Lower bounds from smaller clusters, for charges (+2, −3, +3, −2) of masses (10, 2, 1.5, 1) in a plane

Four point charges move in a continuous plane, with H = Σ pᵢ²/2mᵢ + Σᵢ<ⱼ qᵢqⱼ/rᵢⱼ and ħ = 1. Particles 1 to 4 have charges +2, −3, +3, −2 and masses 10, 2, 1.5, 1. E is the bottom of the spectrum, at zero total momentum. Labels such as 12 name groups of particles. Bound E by splitting H.

Bounds are rounded outwards (lower ones down, upper ones up), with each ν in the sums over pairs rounded down. Gaps, and percentages of them, come from the printed numbers.

If H is split into pieces, E is at least the sum of their ground energies. An attraction −g/r with kinetic energy νk²/2, where the momentum k is conjugate to the separation, has the ground energy −2g²/ν. An isolated pair has ν = 1/mᵢ + 1/mⱼ:
attracting pairs | g | ν | energy alone
12 | 6 | 0.6 | −120
14 | 4 | 1.1 | −29.09
23 | 9 | 7/6 | −972/7
34 | 6 | 5/3 | −43.2

Drop the repulsions (13, 24) and divide each particle's kinetic energy equally among its attractions. Rounded down, the pairs get ν₁₂ = 0.3; ν₁₄ = 0.55; ν₂₃ = 7/12; ν₃₄ = 5/6, so E ≥ −2[36/0.3 + 16/0.55 + 81/(7/12) + 36/(5/6)] ≥ −662.30. Better, particle 1 gives all to 12; 2 gives 0.81 to 12 and 0.19 to 23; 3 gives all to 23; 4 gives 0.4 to 14 and 0.6 to 34. Then ν₁₂ = 0.505; ν₁₄ = 0.4; ν₂₃ = 0.7616; ν₃₄ = 0.6, and E ≥ −2[36/0.505 + 16/0.4 + 81/0.7616 + 36/0.6] ≥ −555.29.

At zero total momentum p₁ can be eliminated, and any combination Σcₙpₙ with cⱼ − cᵢ = 1 (and c₁ = 0) is conjugate to the separation of i and j. A semidefinite program picks
k₁₂ = p₂ + 0.527p₃ + 0.276p₄, ν₁₂ = 0.509
k₁₄ = 0.093p₂ + 0.19p₃ + p₄, ν₁₄ = 0.587
k₂₃ = −0.285p₂ + 0.715p₃ + 0.176p₄, ν₂₃ = 0.985
k₃₄ = −0.07p₂ − 0.322p₃ + 0.678p₄, ν₃₄ = 0.962
To three decimals, Σνk² is 0.599p₂² + 0.766p₃² + 1.099p₄² + 0.199p₂·p₃ + 0.2p₂·p₄ + 0.199p₃·p₄, and twice the kinetic energy is 0.6p₂² + 0.767p₃² + 1.1p₄² + 0.2p₂·p₃ + 0.2p₂·p₄ + 0.2p₃·p₄. Unrounded, the latter minus the former is positive semidefinite. So E ≥ −2[36/0.509 + 16/0.587 + 81/0.985 + 36/0.962] ≥ −435.28.

A triple can also keep part of a repulsion. Each takes a positive part of the kinetic form, which fixes its three ν (rounded here, with their shares of the isolated values; the rest of each is spent in triples that lack that pair). Its energy is at least inf (hφ)/φ for its Hamiltonian h and any φ > 0 (Barta). Here log φ is a polynomial of 255 terms in compactified distances, and Bernstein expansions verify the infimum. With optimized shares:
124: potential −1.62/r₁₂ − 3.48/r₁₄ + 2.58/r₂₄, with ν₁₂ = 0.1595 (27%), ν₁₄ = 0.5915 (54%), ν₂₄ = 0.3295 (22%). Its pair 14 alone would have −40.95, and the triple is above −41.486.
123: potential −4.38/r₁₂ − 6.75/r₂₃ + 5.82/r₁₃, with ν₁₂ = 0.4335 (72%), ν₂₃ = 0.8374 (72%), ν₁₃ = 0.2708 (35%). Its pair 23 alone would have −108.8, and the triple is above −113.254.
234: potential −2.25/r₂₃ − 5.4/r₃₄ + 3.42/r₂₄, with ν₂₃ = 0.3159 (27%), ν₃₄ = 1.1422 (69%), ν₂₄ = 0.3649 (24%). Its pair 34 alone would have −51.06, and the triple is above −52.011.
134: potential −0.52/r₁₄ − 0.6/r₃₄ + 0.18/r₁₃, with ν₁₄ = 0.1666 (15%), ν₃₄ = 0.1935 (12%), ν₁₃ = 0.0070 (0.91%). Its pair 34 alone would have −3.721, and the triple is above −7.879, by a smaller φ of 71 terms.
So E ≥ −41.486 − 113.254 − 52.011 − 7.879 ≥ −214.63.

From above, 200 correlated Gaussians give E ≤ −192.96, in ball arithmetic. Relative to that energy:
pieces | E ≥ | gap | seconds
pairs, equal shares | −662.30 | 243% | –
pairs, tuned shares | −555.29 | 188% | –
pairs, mixed momenta | −435.28 | 126% | 0.03
triples | −214.63 | 11% | 280
Thus −214.63 ≤ E ≤ −192.96, from the row for triples. Triples close 91% of the gap that pairs leave.

The rest is uncertified. The triples' own trial energies add up to −210.99, so up to about 17% of their gap comes from bounding them, and the rest from the splitting. With the repulsions dropped, the best triples would give about −418. In the Gaussian state the repulsion is 81.0 (13) and 56.6 (24), or 57% of the pairs' gap of 242.32. Each triple's mean in that state exceeds its bound. The last column is the loss, relative to |E|, of the best splitting without that triple and its copies.
triple | mean | excess, over all copies | loss without it
124 | −35.326 | 6.160 | 4.7%
123 | −107.031 | 6.223 | 46%
234 | −44.473 | 7.538 | 16%
134 | −6.132 | 1.747 | under 0.5%

The relaxations' optimal ⟨1/r⟩, beside the Gaussian state's:
pairs | coupling | pairs' optimum | triples' optimum | Gaussians
12 | −6 | 47.2 | 30 | 32.3
13 | +6 | dropped | 11 | 13.5
14 | −4 | 27.3 | 16 | 11.7
23 | −9 | 36.5 | 23 | 23.2
24 | +6 | dropped | 8.3 | 9.43
34 | −6 | 24.9 | 15 | 12.3